Exactly solvable pieces for the mixed-spin (1, 1/2) Heisenberg model on the triangle-decorated Union Jack lattice, J = (−1, 1, 1/2, 1, 1/2)

Spins 1 (A, B and C sites) and 1/2 (D sites) sit on the infinite Union Jack lattice with an extra site joined to both ends of every bond. Its 2D cell has eight sites (A, B, C1, C2, D1 to D4), and A(1,0) is A shifted by (1,0) cells. Each cell's 18 bonds form five symmetry classes:
class 1, J₁ = −1: A–A(1,0), A–A(0,1) (original bonds, making a connected net)
class 2, J₂ = 1: A–C1, A–C1(−1,0), A–C2, A–C2(0,1) (making a connected net)
class 3, J₃ = 1/2: A–B, A–B(−1,0), A–B(0,1), A–B(−1,1) (original bonds, making a connected net)
class 4, J₄ = 1: A–D1, A–D2, A–D3, A–D4(−1,0) (making four-arm stars)
class 5, J₅ = 1/2: B–D1, B–D2(0,−1), B–D3(1,−1), B–D4 (making four-arm stars)
H = Σ J Sᵢ·Sⱼ counts each bond once, with ħ = 1. Bound the ground-state energy per site, e.

Decimal bounds are rounded outwards (lower ones down, upper ones up). Gaps and percentages come from the printed numbers.

Let cₖ be the mean of ⟨S·S⟩ over class k. The classes have 1/4, 1/2, 1/2, 1/2 and 1/2 bonds per site, so e = −(1/4)c₁ + (1/2)c₂ + (1/4)c₃ + (1/2)c₄ + (1/4)c₅. An operator inequality on a small piece, averaged over its symmetry copies, constrains c₁, c₂, c₃, c₄ and c₅ in any state. Minimizing e under such constraints gives a lower bound. A piece's sites are numbered as listed, and a sum of spins shares its letter with its quantum number.

Single bonds allow −2 ≤ c₁, c₂, c₃ ≤ 1 for spins 1 and 1 and −1 ≤ c₄, c₅ ≤ 1/2 for spins 1/2 and 1, so e ≥ −5/2, with the optimum c = (1, −2, −2, −1, −1).

Stars.
(a) On the eight-arm star {A, D1, D2, D3, D4(−1,0), C1, C2, C1(−1,0), C2(0,1)}, K = S₂+…+S₉ and T = S₁+K give S₁·K = (1/2)T(T+1) − (1/2)K(K+1) − 1, with minimum −7 at (K, T) = (6, 5) (next −6 at (5, 4), then −5 at (4, 3)). Its bonds 1–6, 1–7, 1–8, 1–9 (class 2) and 1–2, 1–3, 1–4, 1–5 (class 4) give 4c₂ + 4c₄ ≥ −7, which the last optimum's −12 violates.
(b) The eight-arm star {B, D1, D4, D2(0,−1), D3(1,−1), A, A(1,0), A(0,−1), A(1,−1)} has the levels of (a). Its bonds 1–6, 1–7, 1–8, 1–9 (class 3) and 1–2, 1–3, 1–4, 1–5 (class 5) give 4c₃ + 4c₅ ≥ −7, which the last optimum's −12 violates.
By c₁ ≤ 1, (a) and (b), e = (1/4)(−c₁) + (1/8)(4c₂ + 4c₄) + (1/16)(4c₃ + 4c₅) ≥ −1/4 − 7/8 − 7/16 = −25/16, now at c = (1, −1, −1, −3/4, −3/4).

Simplices.
(c) On the triangle {D1, A, B}, T = S₁+S₂+S₃ gives S₁·S₂ + S₁·S₃ + S₂·S₃ = (1/2)T(T+1) − 19/8, with minimum −2 at T = 1/2 (next −1/2 at 3/2, then 2 at 5/2). Its bonds 2–3 (class 3), 1–2 (class 4) and 1–3 (class 5) give c₃ + c₄ + c₅ ≥ −2, which the last optimum's −5/2 violates.
The new optimum also rests on a piece of an earlier kind.
(d) On the four-arm star {A, C1, C2, C1(−1,0), C2(0,1)}, K = S₂+S₃+S₄+S₅ and T = S₁+K give S₁·K = (1/2)T(T+1) − (1/2)K(K+1) − 1, with minimum −5 at (K, T) = (4, 3) (next −4 at (3, 2), then −3 at (2, 1)). Its four bonds of class 2 give 4c₂ ≥ −5, which the last optimum's −4 satisfies.
By c₁ ≤ 1, (d), (a) and (c), e = (1/4)(−c₁) + (1/16)(4c₂) + (1/16)(4c₂ + 4c₄) + (1/4)(c₃ + c₄ + c₅) ≥ −1/4 − 5/16 − 7/16 − 1/2 = −3/2, now at c = (1, −5/4, −1, −1/2, −1/2).

Complete multipartite pieces gain nothing, as c = (1, −5/4, −1, −1/2, −1/2) still satisfies all 9 inequalities kept for these pieces, which aren't listed here.

Pieces with weighted inner bonds.
(e) On the four-triangle windmill {B, D1, A, D4, A(1,0), D2(0,−1), A(0,−1), D3(1,−1), A(1,−1)}, K = S₂+S₃, L = S₄+S₅, M = S₆+S₇, N = S₈+S₉, P = K+L+M+N and T = S₁+P give 3S₁·P + 2S₈·S₉ + 2S₆·S₇ + 2S₄·S₅ + 2S₂·S₃ = (3/2)T(T+1) − (3/2)P(P+1) + N(N+1) + M(M+1) + L(L+1) + K(K+1) − 14, with minimum −17 at (K, L, M, N, P, T) = (1/2, 1/2, 1/2, 1/2, 2, 1), (1/2, 1/2, 1/2, 3/2, 3, 2), (1/2, 1/2, 3/2, 3/2, 4, 3), (1/2, 3/2, 3/2, 3/2, 5, 4) and (3/2, 3/2, 3/2, 3/2, 6, 5) (next −14), up to swapping like groups of sites. Its four class-3, four class-4 and four class-5 bonds, counted with their weights, give 12c₃ + 8c₄ + 12c₅ ≥ −17, which the last optimum's −22 violates.
By c₁ ≤ 1, (d), (a) and (e), e = (1/4)(−c₁) + (1/24)(4c₂) + (1/12)(4c₂ + 4c₄) + (1/48)(12c₃ + 8c₄ + 12c₅) ≥ −1/4 − 5/24 − 7/12 − 17/48 = −67/48, now at c = (1, −5/4, −7/12, −1/2, −1/2).

Trial states give upper bounds.
Put B, C1, C2, D1, D2, D3 and D4 down and A up in every cell. Then 0 of 2, 4 of 4, 4 of 4, 4 of 4 and 0 of 4 bonds are antiparallel, so c = (1, −1, −1, −1/2, 1/2) and e ≤ −9/8 = −1.125.
On each antiparallel bond, with i up and j down, now apply exp(−2iθ SˣᵢSʸⱼ), and write s = sin θ, u = cos θ. These gates commute, and a partner of spin S shortens a site's mean spin by u^(2S). Summing 2S over a site's partners gives m = 20 (A), 8 (B), 4 (C1, C2) and 2 (D1, D2, D3, D4). With g = uᵐ⁻¹, a gated bond's ⟨S·S⟩ is multiplied by gᵢgⱼ + s(gᵢ + gⱼ), and any other's by u^(2S) for each partner that its ends don't share:
  c₁ = u²⁸
  c₂ = −u²² − su³ − su¹⁹
  c₃ = −u²⁶ − su⁷ − su¹⁹
  c₄ = −(1/2)u²⁰ − (1/2)su − (1/2)su¹⁹
  c₅ = (1/2)u⁶
At s = 0.07, c ≈ (0.93354, −1.08370, −1.07375, −0.54435, 0.49269) and e ≤ −1.1926.

Each row keeps the pieces above it, except in the last column. Gaps run from the exact fractions above to the −1.1926 of the gated state, relative to its magnitude.
pieces added | inequalities kept for these pieces (the strongest for each left side) | e ≥ | gap | e ≥ from these and single bonds
single bonds | 10 | −2.5000 | 110% | −2.5000
stars | 22 | −1.5625 | 31% | −1.5625
simplices | 3 | −1.5000 | 26% | −2.0000
complete multipartite pieces | 9 | −1.5000 | 26% | −2.2500
pieces with weighted inner bonds | 94 | −1.3959 | 17% | −1.6188
The last column also rests on:
  2c₂ + 2c₃ ≥ −6, from equal weights on the square {A, A(1,0), B, C1} (opposite corners first)
  c₁ + 4c₂ ≥ −5, from weights 2 (1–2, 1–3) and 1 (2–3) on the triangle {C1, A, A(1,0)}
  c₃ + 4c₄ + 4c₅ ≥ −5, from weights 4 (1–2, 1–3) and 1 (2–3) on the triangle {D1, A, B}
  12c₃ + 12c₄ + 8c₅ ≥ −17, from weights 3 (1–2, 1–3, 1–4, 1–5, 1–6, 1–7, 1–8, 1–9) and 2 (2–3, 4–5, 6–7, 8–9) on the four-triangle windmill {A, D1, B, D2, B(0,1), D3, B(−1,1), D4(−1,0), B(−1,0)}
  for simplices, e = (1/4)(−c₁) + (1/2)c₂ + (1/4)c₄ + (1/4)(c₃ + c₄ + c₅) ≥ −1/4 − 1 − 1/4 − 1/2 = −2
  for complete multipartite pieces, e = (1/4)(−c₁) + (1/4)c₂ + (1/2)c₄ + (1/4)c₅ + (1/8)(2c₂ + 2c₃) ≥ −1/4 − 1/2 − 1/2 − 1/4 − 3/4 = −9/4
  for pieces with weighted inner bonds, e = (3/8)(−c₁) + (7/40)c₄ + (1/8)(c₁ + 4c₂) + (1/40)(c₃ + 4c₄ + 4c₅) + (3/160)(12c₃ + 12c₄ + 8c₅) ≥ −3/8 − 7/40 − 5/8 − 1/8 − 51/160 = −259/160
Of the inequalities kept in all rows together, 119 aren't printed above, as no bound in the table needs them.

So −1.3959 ≤ e ≤ −1.1926. The gated state leaves slack 0.0665 in c₁ ≤ 1, 0.6652 in (d), 0.4878 in (a) and 5.6725 in (e). Multiplied by 1/4, 1/24, 1/12 and 1/48, that is 8%, 14%, 20% and 58% of the gap of 0.2033. With e ≤ −1.1926, single bonds and the lettered inequalities force c₁ ≥ 0.187; −1.250 ≤ c₂ ≤ −0.510; −1.990 ≤ c₃ ≤ 0.730; c₄ ≤ 0.110.

Varying J₃ alone also uses:
  4c₅ ≥ −3, from equal weights on the four-arm star {B, D1, D4, D2(0,−1), D3(1,−1)}
  4c₂ + 4c₃ ≥ −9, from equal weights on the eight-arm star {A, B, C1, C2, B(−1,0), B(0,1), C1(−1,0), C2(0,1), B(−1,1)}
  4c₂ + 4c₃ + 4c₄ ≥ −11, from equal weights on the twelve-arm star {A, D1, D2, D3, D4(−1,0), B, C1, C2, B(−1,0), B(0,1), C1(−1,0), C2(0,1), B(−1,1)}
  c₃ + 4c₄ + 4c₅ ≥ −5, as above
  12c₃ + 12c₄ + 8c₅ ≥ −17, as above
The bound is then a broken line:
J₃ | optimal c | e ≥
0 to 1/8 | (1, −5/4, 0, −1/2, −3/4) | −21/16
1/8 to 1/2 | (1, −5/4, −4/9, −1/2, −23/36) | −185/144 − (2/9)J₃
1/2 to 3/4 | (1, −5/4, −7/12, −1/2, −1/2) | −5/4 − (7/24)J₃
3/4 to 7/4 | (1, −5/4, −1, −1/2, 1/8) | −35/32 − (1/2)J₃
7/4 to 2 | (1, −1, −5/4, −1/2, 1/2) | −7/8 − (5/8)J₃